Bounds on the magnetization of the Hubbard model with exchange on the triangular tube at n = 2/3

Spin-½ electrons move on an infinite one-dimensional lattice with sites A, B and C in each cell. Each cell's bonds, with the far end's cell offset in brackets, are of two types:
  α (legs): A–A(1), B–B(1), C–C(1)
  β (rungs): A–B, A–C, B–C
Each site has four bonds.

  H = Σ_bonds [−t T_ij + J S_i·S_j] + Σ_sites U d_i,

with T_ij = Σ_σ (c†_iσ c_jσ + h.c.), n_i = n_i↑ + n_i↓, d_i = n_i↑ n_i↓ and S_i the spin at i. Here t = 1, J = 2 and U = 2. There are n = 2/3 electrons per site, or 2 per cell. Let m be twice the total Sᶻ per site, and e(m) the lowest energy per site at that m. How large can m be in a ground state, with and without a field term −b m?

Bounds are rounded outwards (lower ones down, upper ones up), the lines' intercepts down and trial values Φ up. Percentages come from the printed numbers, and the percentage of saturation is rounded up.

Lower bounds come from Anderson's argument. In a symmetry-averaged state equivalent terms have equal means, so one cell of H − μ Σ n_i − 2bSᶻ has the same mean as any cluster operator h with the same total coefficient for each type of term. That mean is at least the lowest level of h over all particle numbers. All sites are equivalent. The coefficients are optimized on the sites A0 B0 C0 A1, and then on A0 B0 C0 A1 B1 C1 A2, there with T_ij and S_i·S_j allowed on further pairs, in 3 s a point. Sites are named by position, so B1 is site B of cell 1. Upper bounds are from matrix-product states of bond dimension up to 56. The gap between the two is given relative to the energy 1.698 that the lowest trial state gains over uncorrelated sites, filled at random so as to minimize just the on-site terms. These have energy 0.

At m = 1/6, with sites numbered from 1 as listed, the coefficients on four sites, at μ = −2.69 and b = 1.97, round to
  h = −3 T_14 − 2.66(T_12 + T_13)/2 − 0.34 T_23 + 6 S_1·S_4 + 5.69(S_1·S_2 + S_1·S_3)/2 + 0.31 S_2·S_3 + 0.97 d_1 + 2.42(d_2 + d_3)/2 + 2.61 d_4 + 5.23 n_1 + 0.48(n_2 + n_3)/2 + 2.36 n_4 − 5.95 Sᶻ_1 − 3.72(Sᶻ_2 + Sᶻ_3)/2 − 2.15 Sᶻ_4.
With 0, 1, 2, … electrons the lowest levels are about 0.00, −2.51, −3.176, −3.183, −3.181, −0.59, 2.04, 10.86, 22.14. The proved minimum gives e ≥ [−3.1833 − 2.69 × 2 + 1.97 × 0.5]/3 ≥ −2.527. A separate certificate, not shown, has less rounded coefficients, and its own minimum over all particle numbers gives −2.524.

At m = 1/2, the coefficients on four sites, at μ = −2.16 and b = 3.89, round to
  h = −3 T_14 − 3.01(T_12 + T_13)/2 + 0.01 T_23 + 6 S_1·S_4 + 5.55(S_1·S_2 + S_1·S_3)/2 + 0.45 S_2·S_3 + 2.65 d_1 + 1.86(d_2 + d_3)/2 + 1.49 d_4 + 2.97 n_1 + 1.52(n_2 + n_3)/2 + 1.99 n_4 − 12.42 Sᶻ_1 − 4.94(Sᶻ_2 + Sᶻ_3)/2 − 5.98 Sᶻ_4.
The levels are about 0.00, −5.907, −5.945, −5.943, −5.937, −3.28, 0.32, 5.43, 18.96. The proved minimum gives e ≥ [−5.9455 − 2.16 × 2 + 3.89 × 1.5]/3 ≥ −1.477. A separate certificate with less rounded coefficients gives −1.476.

The table's other lower bounds, including all those on 7 sites, come from separate certificates that are not shown. Unless stated otherwise, what follows uses the better lower bound in each row. Full polarization is m = 2/3. Each certificate holds at every m, as a line of slope b below e(m).
m | lower bound, 4 sites | lower bound, 7 sites | upper bound | gap | the better bound's line
0 | −2.596 | −1.895 | −1.698 | 12% | −1.895 − 0.002m
1/6 | −2.524 | −1.824 | −1.547 | 16% | −1.97 + 0.874m
2/9 | −2.386 | −1.769 | −1.492 | 16% | −2.012 + 1.093m
1/3 | −2.064 | −1.594 | −1.334 | 15% | −2.314 + 2.16m
4/9 | −1.686 | −1.268 | −1.092 | 10% | −2.768 + 3.374m
1/2 | −1.476 | −1.078 | −0.936 | 8.4% | −2.819 + 3.481m
2/3 | −0.635 | −0.450 | −0.352 | 5.8% | –
At full polarization any large enough b will do, so no line is listed.

Without a field, no line may lie above a trial energy at the ground state's m. Here the state with m = 0 reaches −1.698, so m ≤ (−1.698 + 2.314)/2.16 ≤ 0.29. That is 44% of saturation at most. By convexity and spin reversal e(0) is the minimum, so full polarization costs at least −0.450 + 1.698 = 1.248 and at most −0.352 + 1.895 = 1.543 per site. To beat the state with m = 1/2, saturation needs b ≥ (−0.450 + 0.936)/(1/6) ≥ 2.916.

In a field, m minimizes e − bm. A line a + sm and a trial value Φ of e − bm then require a + (s − b)m ≤ Φ.
  At b = 0.7 the state with m = 0 reaches −1.698, so m ≤ (−1.698 + 2.768)/(3.374 − 0.7) ≤ 0.41.
  At b = 1.4 the state with m = 2/9 reaches −1.803, so m ≤ (−1.803 + 2.819)/(3.481 − 1.4) ≤ 0.49.
  At b = 2.1 the state with m = 1/3 reaches −2.034, so m ≥ (−2.034 + 1.895)/(−0.002 − 2.1) ≥ 0.06 and m ≤ (−2.034 + 2.819)/(3.481 − 2.1) ≤ 0.57.
  At b = 2.8 the state with m = 4/9 reaches −2.336, so m ≥ (−2.336 + 1.970)/(0.874 − 2.8) ≥ 0.19.

Convexity also brackets the field that holds a given m between chords (lower limits under 0.01 are left out):
  m = 1/6: b ≤ (−1.092 + 1.824)/(5/18) ≤ 2.64
  m = 2/9: b ≤ (−0.936 + 1.769)/(5/18) ≤ 3.00
  m = 1/3: b ≥ (−1.594 + 1.698)/(1/3) ≥ 0.31 and b ≤ (−0.352 + 1.594)/(1/3) ≤ 3.73
  m = 4/9: b ≥ (−1.268 + 1.492)/(2/9) ≥ 1.00 and b ≤ (−0.352 + 1.268)/(2/9) ≤ 4.13
  m = 1/2: b ≥ (−1.078 + 1.334)/(1/6) ≥ 1.53 and b ≤ (−0.352 + 1.078)/(1/6) ≤ 4.36